Free energy of the spin-½ XYZ model on the triangular lattice at T = 16

The infinite triangular lattice has a site at each integer (x,y). Bonds join sites that differ by (1,0), (0,1) or (1,−1). Each site has Pauli matrices X, Y, Z, and H is the sum of XᵢXⱼ − 2 YᵢYⱼ + 4 ZᵢZⱼ over bonds. Bound f = −T ln tr e^(−H/T) per site.

Bounds are rounded outwards (lower ones down, upper ones up). Gaps and their scale Δ come from the printed numbers, and Δ is rounded up.

Cover the lattice with copies of a tile of N sites. The product of their Gibbs states gives Nf ≤ −T ln tr e^(−H_tile/T) + ⟨cut bonds⟩ (Gibbs–Bogoliubov). For a lower bound, put bonds related by H's symmetries in one class, and divide each coupling in the tile by the share of its class that the tiles keep. H is then the mean of that tiling's symmetric images, and as f is concave in H, Nf is at least the scaled tile's free energy.

The tile 1 = (0,−1), 2 = (0,0), repeated by (1,0) and (0,2), has these levels.
even number of ↓: on ↑↑, ↓↓, [4, 3; 3, 4] gives 1, 7
odd number of ↓: on ↑↓, ↓↑, [−4, −1; −1, −4] gives −5, −3
The trace is e^(5/16) + e^(3/16) + e^(−1/16) + e^(−7/16) ≈ 4.15813, and the cut bonds average zero, so f ≤ −11.4005. Scaling 1–2 by 6 makes the trace e^(15/8) + e^(9/8) + e^(−3/8) + e^(−21/8) ≈ 10.3608, so f ≥ −18.7043.

The tile 1 = (0,0), 2 = (1,0), 3 = (0,1), repeated by (3,0) and (1,1), has these levels.
even number of ↓: on ↑↑↑, ↑↓↓, ↓↑↓, ↓↓↑, [12, 3, 3, 3; 3, −4, −1, −1; 3, −1, −4, −1; 3, −1, −1, −4] gives 3 − 6√3, −3 (×2), 3 + 6√3
odd number of ↓: on ↑↑↓, ↑↓↑, ↓↑↑, ↓↓↓, [−4, −1, −1, 3; −1, −4, −1, 3; −1, −1, −4, 3; 3, 3, 3, 12] gives 3 − 6√3, −3 (×2), 3 + 6√3
The trace is 2e^(0.46202) + 4e^(3/16) + 2e^(−0.8370) ≈ 8.8655, so f ≤ −11.6382. Scaling 1–2, 1–3, 2–3 by 3 makes the trace 2e^(1.38606) + 4e^(9/16) + 2e^(−2.511) ≈ 15.1807, so f ≥ −14.5068.

The tile 1 = (0,−1), 2 = (1,−1), 3 = (−1,0), 4 = (0,0), repeated by (2,0) and (0,2), has these levels.
even number of ↓: the characteristic polynomial has the factor E³ − 3E² − 369E − 1805, and the levels are −14.094, 4 − √265, −5.634, −5, −3 (×2), 4 + √265, 22.729
odd number of ↓: −2 − √73, 1 − 2√13, −3 (×2), 1, −2 + √73, 7, 1 + 2√13
With them unrounded, the trace is e^(0.88) + e^(0.77) + e^(0.66) + e^(0.39) + e^(0.35) + … ≈ 18.95944, so f ≤ −11.7692. Scaling 1–2, 1–3, 1–4, 2–4, 3–4 by 12/5 makes the trace e^(2.11) + e^(1.84) + e^(1.58) + e^(0.93) + e^(0.85) + … ≈ 34.669, so f ≥ −14.1834.

These are the bounds from the most compact tiles found, with times that leave out that search.
N | bonds kept | f ≥ | f ≤ | time
2 | 1 of 6 | −18.7043 | −11.4005 | 0.01 s
3 | 3 of 9 | −14.5068 | −11.6382 | <0.01 s
4 | 5 of 12 | −14.1834 | −11.7692 | 0.01 s
5 | 7 of 15 | −13.9050 | −11.8446 | 0.01 s
6 | 9 of 18 | −13.7697 | −11.8953 | 0.02 s
7 | 12 of 21 | −13.5120 | −12.0000 | 0.03 s
8 | 14 of 24 | −13.4612 | −12.0170 | 0.05 s
9 | 16 of 27 | −13.4251 | −12.0303 | 0.1 s
10 | 19 of 30 | −13.3137 | −12.0904 | 0.6 s

Now order the sites by y, then x. Give each a shield, a few earlier sites, and let h be its bonds to earlier sites. By strong subadditivity, f is at least the mean over sites of ⟨h⟩ − T[S(site and shield) − S(shield)]. Each term alone is at least −T ln λmax(R), where R is e^(−h/T) traced over the site.
(0,0) has the earlier neighbours (−1,0), (1,−1), (0,−1), and R has eigenvalues 2.079 (×4), 2.182 (×2), 2.639 (×2). Its shield then grows by (2,−1), (3,−1), (−2,0).
So −16 ln(2.639) gives f ≥ −15.53. The Markov entropy decomposition instead minimizes that mean over density matrices that agree wherever their images under H's symmetries overlap, with shields grown to k sites. Its gap to the best tiling's f ≤ −12.0904 is given relative to Δ = 1.55, the most that the best lower bound lets f lie below −T ln 2.
k | unknown averages | f ≥ | gap/Δ | time
3 | 18 | −13.0013 | 59% | 0.08 s
4 | 102 | −12.6943 | 39% | 0.2 s
5 | 468 | −12.6649 | 37% | 2 s
6 | 1584 | −12.6341 | 35% | 96 s

These are some uncertified averages in the density matrices that attain those bounds, with a dash where none of them holds the sites.
average | k = 3 | k = 4 | k = 6
⟨XX⟩ on (0,0), (1,0) | −0.019 | −0.023 | −0.025
⟨YY⟩ on (0,0), (1,0) | 0.142 | 0.133 | 0.136
⟨ZZ⟩ on (0,0), (1,0) | −0.199 | −0.169 | −0.156
⟨ZZ⟩ on (0,0), (2,−1) | 0.770 | 0.197 | 0.069
⟨ZZ⟩ on (−1,0), (2,−1) | – | −0.284 | −0.060
⟨ZZ⟩ on (0,−1), (2,−1) | – | −0.375 | 0.021

For comparison, the high-temperature series −T ln 2 − (63/2)T⁻¹ + 138T⁻² − (1515/4)T⁻³ is no bound. It is set beside the bounds on f here.
T | k = 4 ≥ | tiles ≤ | series
64 | −44.828 | −44.655 | −44.821
32 | −23.067 | −22.737 | −23.042
16 | −12.695 | −12.090 | −12.613
8 | −8.219 | −7.198 | −8.066
4 | −6.843 | −5.244 | −7.941